Weighted clusters for the spin-1/2 Heisenberg model in a field on the bond-decorated triangular lattice, h = 1

Spins 1/2 sit on the infinite triangular lattice with an extra site on every bond. Its 2D cell has four sites (A, B1 to B3), and B1(1,−1) is B1 shifted by (1,−1) cells. Each cell's six bonds are equivalent, with J = 1: A–B1, A–B1(1,−1), A–B2, A–B2(0,1), A–B3, A–B3(−1,0).
H = Σ J Sᵢ·Sⱼ − h Σ Sᶻᵢ counts each bond once, with h = 1 and ħ = 1. Bound the ground-state energy per site, e.

Bounds are rounded outwards (lower ones down, upper ones up), and the levels in the term-by-term sum down. Unless stated otherwise, gaps and percentages come from the printed numbers.

Let c be the mean of ⟨S·S⟩ over the bonds and m(A), m(B) those of ⟨Sᶻ⟩ over each letter's sites. Then e = 1.5 c − 0.25 m(A) − 0.75 m(B). Let each bond take the field (1/6)|J| from an A site and 0.5 |J| from a B site. One bond splits by its total Sᶻ, with levels −0.25 ± √(5/18), −1/12, 7/12. Term by term, e ≥ −(3/2) × 0.7771 > −1.1657.

Any state bounds e from above. These repeat a unit along the given cell vectors, perhaps with commuting or disjoint gates on top, so that interval arithmetic can evaluate them on the infinite lattice.
optimized unit | repeated by | e ≤
four unentangled spins | (1,0) (0,1) | −0.625 + 10⁻⁶
four spins with 6 commuting gates exp(−iθSᶻSᶻ), one a bond, in local axes | (1,0) (0,1) | −0.7282
one 16-site cluster | (2,0) (0,2) | −0.7060
one 16-site cluster joined by four 4-site gates | (2,−2) (1,1) | −0.7352

For Anderson's cluster bound, spread one cell's total couplings, 6 for c, −1 for m(A) and −3 for m(B), over the matching terms in a cluster, to make an operator W. Averaged over its symmetry copies, ⟨W⟩ = 4e in the ground state, so e ≥ λ/4 for its lowest eigenvalue λ. The weights can be tuned, and other terms added with weights that cancel over equivalent places, since neither changes that average. These are six of 49 clusters tried with tuned weights, each the best trade-off of bound and simplicity in its size range, except V, picked as a weaker contrast:
I, B1 with its two neighbours and two further sites: B1, A(−1,1), A, B2(−1,1), B3(−1,1)
II, A with five of its six neighbours and one further site: A, B1, B2, B3, B2(0,1), B3(−1,0), A(−1,1)
III, A with its six neighbours and two further sites: A, B1, B1(1,−1), B2, B3, B2(0,1), B3(−1,0), A(1,−1), A(−1,1)
IV, A with its six neighbours and five further sites: A, B1, B1(1,−1), B2, B3, B2(0,1), B3(−1,0), A(1,−1), A(−1,0), A(0,1), A(1,0), A(0,−1)
V, a hexagon with six of its twelve neighbours: A, B2, A(0,−1), B1(0,−1), A(−1,0), B3(−1,0), B3, B1(−1,0), B2(0,1), B2(0,−1), B3(−2,0), B1(1,−2)
VI, A with its six neighbours and six further sites: A, B1, B2, B3, B2(0,1), B3(−1,0), B1(1,−1), A(1,0), A(−1,0), A(0,1), A(0,−1), A(1,−1), A(−1,1)

The table has certified lower bounds on e, with the number of free weights in brackets. The gap is from a row's best bound to the best trial state's energy, relative to that energy's magnitude, 0.7352.
cluster | sites | bonds | equal weights | tuned weights | added pair terms | added three-site terms | gap | seconds
I | 5 | 4 | −0.8722 | −0.8127 (4) | −0.8111 (8) | −0.8111 (10) | 10% | 0.2
II | 7 | 6 | −0.8223 | −0.7661 (6) | −0.7656 (18) | −0.7656 (45) | 4.1% | 0.7
III | 9 | 8 | −0.8138 | −0.7467 (4) | −0.7442 (14) | −0.7440 (39) | 1.2% | 2
IV | 12 | 11 | −0.8114 | −0.7404 (12) | −0.7380 (68) | not run | 0.38% | 11
V | 12 | 12 | −0.8005 | −0.7702 (2) | −0.7685 (6) | −0.7683 (15) | 4.5% | 3
VI | 13 | 12 | −0.8070 | −0.7389 (2) | −0.7379 (6) | not run | 0.37% | 4
On VI, tuned weights close 95% of the gap from −0.8070 and added pair terms 1.4%. The 9 sites of III beat the 12 of V by 0.0243.

Number the sites of IV from 1 to 12. Each row's terms share its weight evenly.
for | terms | equal weight | mean in a ground state of that W | tuned weight
c | 1–2 | 6/11 | −0.381 | 0.59
c | 1–3 | 6/11 | −0.265 | 0.83
c | 1–4, 1–5 | 12/11 | −0.265 | 1.66
c | 1–6, 1–7 | 12/11 | −0.265 | 1.67
c | 3–8 | 6/11 | −0.581 | 0.25
c | 4–12, 5–11 | 12/11 | −0.581 | 0.5
c | 6–10, 7–9 | 12/11 | −0.581 | 0.5
m(A) | 1 | −1/6 | −0.383 | −0.38
m(A) | 8 | −1/6 | −0.361 | −0.12
m(A) | 9, 10 | −1/3 | −0.361 | −0.25
m(A) | 11, 12 | −1/3 | −0.361 | −0.25
m(B) | 2 | −0.5 | 0.461 | 0.03
m(B) | 3 | −0.5 | 0.346 | −0.61
m(B) | 4, 5 | −1 | 0.346 | −1.19
m(B) | 6, 7 | −1 | 0.346 | −1.23
Equal weights let c be −0.581 on 4–12 but −0.265 on the equivalent 1–6. Tuning gives these two terms the weights 0.25 and 0.84, and both means become −0.328 in a mixture of the tuned W's lowest states. For total Sᶻ = −1, 0, 1, 2, 3, W's lowest levels are −2.7541, −2.9610, −2.9621, −2.9557, −2.9416, and no other sector goes below the least of them. With these rounded weights, interval Cholesky factorization proves W ≥ −2.9622, so e ≥ −0.7406. The table's −0.7404 comes from a separate certificate, with the weights tuned to seven decimals.

That optimum still tells apart operators that the lattice makes equivalent. Added terms equalize the sets (a), (b) and (c) in turn, each the best of up to four tried, using twelve of the 56 further free weights.
set | added terms | mean just before its turn | weight
(a) | SˣSˣ + SʸSʸ on 1–8 | 0.054 | 0.227
(a) | SˣSˣ + SʸSʸ on 1–9, 1–10 | 0.054 | −0.2
(a) | SˣSˣ + SʸSʸ on 1–11, 1–12 | 0.054 | −0.082
(a) | SˣSˣ + SʸSʸ on 8–11, 8–12 | 0.119 | 0.009
(a) | SˣSˣ + SʸSʸ on 9–12, 10–11 | 0.119 | 0.046
(b) | SˣSˣ + SʸSʸ on 2–9, 2–10 | −0.076 | −0.083
(b) | SˣSˣ + SʸSʸ on 3–11, 3–12 | −0.031 | −0.007
(b) | SˣSˣ + SʸSʸ on 4–8, 5–8 | −0.030 | 0.075
(b) | SˣSˣ + SʸSʸ on 4–9, 5–10 | −0.030 | 0.001
(b) | SˣSˣ + SʸSʸ on 6–11, 7–12 | −0.031 | 0.014
(c) | SˣSˣ + SʸSʸ on 2–11, 2–12 | −0.101 | −0.069
(c) | SˣSˣ + SʸSʸ on 3–9, 3–10 | −0.041 | −0.018
(c) | SˣSˣ + SʸSʸ on 4–11, 5–12 | −0.037 | 0.016
(c) | SˣSˣ + SʸSʸ on 6–8, 7–8 | −0.035 | 0.075
(c) | SˣSˣ + SʸSʸ on 6–9, 7–10 | −0.045 | −0.004
The 15 earlier weights are now 0.561, 0.795, 1.692, 1.652, 0.232, 0.555, 0.513, −0.321, −0.119, −0.266, −0.294, 0.215, −0.481, −1.415, −1.319. With this rounding, W ≥ −2.9534, so e ≥ −0.7384, a gain of 0.0022. With unrounded weights, the three steps bring 35%, 27% and 38% of the gain. The table's −0.7380 comes from a separate certificate, with all 68 free weights tuned to seven decimals.

The best lower bound is the table's entry for VI with added pair terms, whose certificate isn't printed. So −0.7379 ≤ e ≤ −0.7352, which is 0.1102 to 0.1129 below the unentangled state's −0.625. Diagonalizing 16 sites with periods (2,−2) (1,1) gives an uncertified −0.7400, which the lower bound rules out for the infinite lattice.
uncertified mean | optimum of cluster VI | best trial state | difference × coefficient in e
c | −0.3260 | −0.3235 | 0.0038
m(A) | −0.3660 | −0.3808 | 0.0037
m(B) | 0.4538 | 0.4603 | −0.0049
The last column adds up to 0.0026, which differs from cluster VI's gap of 0.0027 owing to rounding.

Retuning cluster IV, without added terms, at other values of h gives these bounds, beside its uncertified means:
h | e ≥ | c | m(A) | m(B)
0.25 | −0.5556 | −0.33 | −0.34 | 0.43
0.5 | −0.6166 | −0.33 | −0.35 | 0.44
0.75 | −0.6784 | −0.33 | −0.35 | 0.45
1.25 | −0.8027 | −0.33 | −0.36 | 0.45
1.5 | −0.8651 | −0.33 | −0.36 | 0.45
2 | −0.9903 | −0.33 | −0.35 | 0.45
Used as a trial state at another h, the original ground state has energy e + (−0.25 m(A) − 0.75 m(B))(h − 1), which can't be below that row's bound. Since e ≤ −0.7352, h = 2 gives 0.25 m(A) + 0.75 m(B) ≤ (−0.9903 + 0.7352)/(−1) ≤ 0.256 and h = 0.25 gives 0.25 m(A) + 0.75 m(B) ≥ (−0.5556 + 0.7352)/0.75 ≥ 0.239.